The best order of 6 unequal ions in a linear harmonic trap

6 classical particles move on the x axis: 2 of kind A (charge q = 1, trap energy x²), 2 of kind B (charge q = 1, trap energy 1.5x²), 1 of kind C (charge q = 3, trap energy 0.5x²) and 1 of kind D (charge q = 4, trap energy 1.5x²). A pair at distance r adds qq′/r. Find the order in the ground state, and enclose its energy E₀.

Bounds, including the cost of other orders, are rounded outwards (lower ones down, upper ones up), and the closest rival's energy down and its slack up. Percentages come from the printed bounds.

Clusters first. Write each trap energy as kx²/2. The k total 14, so Lagrange's identity bounds the trap energy below by Σ_pairs kk′r²/28, and each pair can be minimized alone.
pair | number | energy | best r | minimum
AA | 1 | (1/7)r² + 1/r | 1.518 | 0.9880
AB | 4 | (3/14)r² + 1/r | 1.326 | 1.1309
AC | 2 | (1/14)r² + 3/r | 2.759 | 1.6311
AD | 2 | (3/14)r² + 4/r | 2.105 | 2.8497
BB | 1 | (9/28)r² + 1/r | 1.159 | 1.2946
BC | 2 | (3/28)r² + 3/r | 2.41 | 1.8671
BD | 2 | (9/28)r² + 4/r | 1.839 | 3.2621
CD | 1 | (3/28)r² + 12/r | 3.826 | 4.7048
So E₀ ≥ 30.73. The sum of a triple's three such pair energies has the minimum (certified as below) ABA 3.481 (×2), AAC 4.450 (×1), AAD 7.157 (×1), ABB 3.884 (×2), ABC 4.729 (×4), ABD 7.524 (×4), CAD 9.307 (×2), BBC 5.214 (×1), BBD 8.276 (×1), CBD 9.859 (×2). Each pair lies in 4 triples, and dividing the total by 4 gives E₀ ≥ 31.79. The 15 clusters of 4, divided by 6, give 32.84. The 6 clusters of 5, divided by 4, give 33.80.

In a fixed order each pair energy is convex in x′ − x, so it lies above its tangent at trial positions, a constant force qq′/r². The particles then decouple. With G the net force on one from the others, minimizing kx²/2 − Gx gives E ≥ E_trial − Σ (kx − G)²/(2k) for that whole order. Take CAABBD at −2.91, −1.3, −0.65, −0.06, 0.53, 1.79. For each later particle, a row gives the distance, the pair energy and the force on that particle.
C₁ | 1.61, 1.863354, 1.1574 | 2.26, 1.327434, 0.5874 | 2.85, 1.052632, 0.3693 | 3.44, 0.872093, 0.2535 | 4.7, 2.553191, 0.5432
A₂ | 0.65, 1.538462, 2.3669 | 1.24, 0.806452, 0.6504 | 1.83, 0.546448, 0.2986 | 3.09, 1.294498, 0.4189
A₃ | 0.59, 1.694915, 2.8727 | 1.18, 0.847458, 0.7182 | 2.44, 1.639344, 0.6719
B₄ | 0.59, 1.694915, 2.8727 | 1.85, 2.162162, 1.1687
B₅ | 1.26, 3.174603, 2.5195
particle | G | kx | slack
C₁ | −2.9108 | −2.91 | 3.2×10⁻⁷
A₂ | −2.5774 | −2.6 | 0.00013
A₃ | −1.3085 | −1.3 | 1.8×10⁻⁵
B₄ | −0.149 | −0.18 | 0.00016
B₅ | 1.6235 | 1.59 | 0.00019
D₆ | 5.3222 | 5.37 | 0.00038
The rows' pair energies sum to 7.668704 + 4.18586 + 4.181717 + 3.857077 + 3.174603, and the trap adds 11.579450. The minimum for CAABBD is therefore in [34.64653, 34.64742].

trial for CAABBD | lower | upper | gap/E₀
equal spacing 0.9 from −2.65, matched to the equilibrium | 18 | 38 | 58%
equilibrium rounded to 0.1 | 33.5 | 34.8 | 3.8%
equilibrium rounded to 0.01 | 34.64653 | 34.64742 | 0.0026%
equilibrium rounded to 0.001 | 34.647180 | 34.647198 | 5.2×10⁻⁵%
Measured from the final upper bound, the cluster bounds leave 11%, 8.2%, 5.2% and 2.4%.

The closest rival, CABBAD, taken at −2.848, −1.219, −0.546, 0.03, 0.636, 1.854, has the unbalanced forces −0.0008, 0.0055, −0.0123, 0.002, 0.0083, −0.0026, so it can't go below its energy less its slack, 34.65420 − 0.00006 = 34.65414. Certifying all 90 orders (up to reflection) at their equilibria, in interval arithmetic, took 0.1 s. The table has the lowest 14 and the highest two.
rank | order | spacings | E, at least
1 | CAABBD | 1.61, 0.65, 0.59, 0.59, 1.25 | 34.647194
2 | CABBAD | 1.63, 0.67, 0.58, 0.61, 1.22 | 34.65420
3 | CABABD | 1.63, 0.67, 0.57, 0.58, 1.25 | 34.834
4 | CBABAD | 1.69, 0.59, 0.57, 0.60, 1.21 | 35.185
5 | CBBAAD | 1.70, 0.61, 0.56, 0.59, 1.21 | 35.299
6 | CBAABD | 1.69, 0.59, 0.57, 0.58, 1.24 | 35.381
7 | ADBBAC | 1.05, 1.04, 0.59, 0.68, 1.64 | 37.09
8 | AABBDC | 0.69, 0.61, 0.58, 1.08, 2.16 | 37.09
9 | ABABDC | 0.72, 0.56, 0.57, 1.08, 2.15 | 37.53
10 | ABBADC | 0.72, 0.57, 0.57, 1.06, 2.15 | 37.61
11 | ADBABC | 1.05, 1.04, 0.59, 0.59, 1.71 | 37.65
12 | ADABBC | 1.04, 1.03, 0.57, 0.61, 1.72 | 37.80
13 | BAABDC | 0.58, 0.56, 0.57, 1.08, 2.15 | 38.38
14 | BABADC | 0.59, 0.58, 0.56, 1.06, 2.14 | 38.44
89 | BAACDB | 0.54, 0.53, 0.77, 1.29, 0.86 | 50.27
90 | BACDAB | 0.53, 0.74, 1.30, 0.88, 0.55 | 50.84
The first equilibrium's energy is at most 34.647195. So 34.647194 ≤ E₀ ≤ 34.647195, and the ground state is CAABBD. Any inequivalent order costs at least 0.0070 more, about 0.020% of E₀.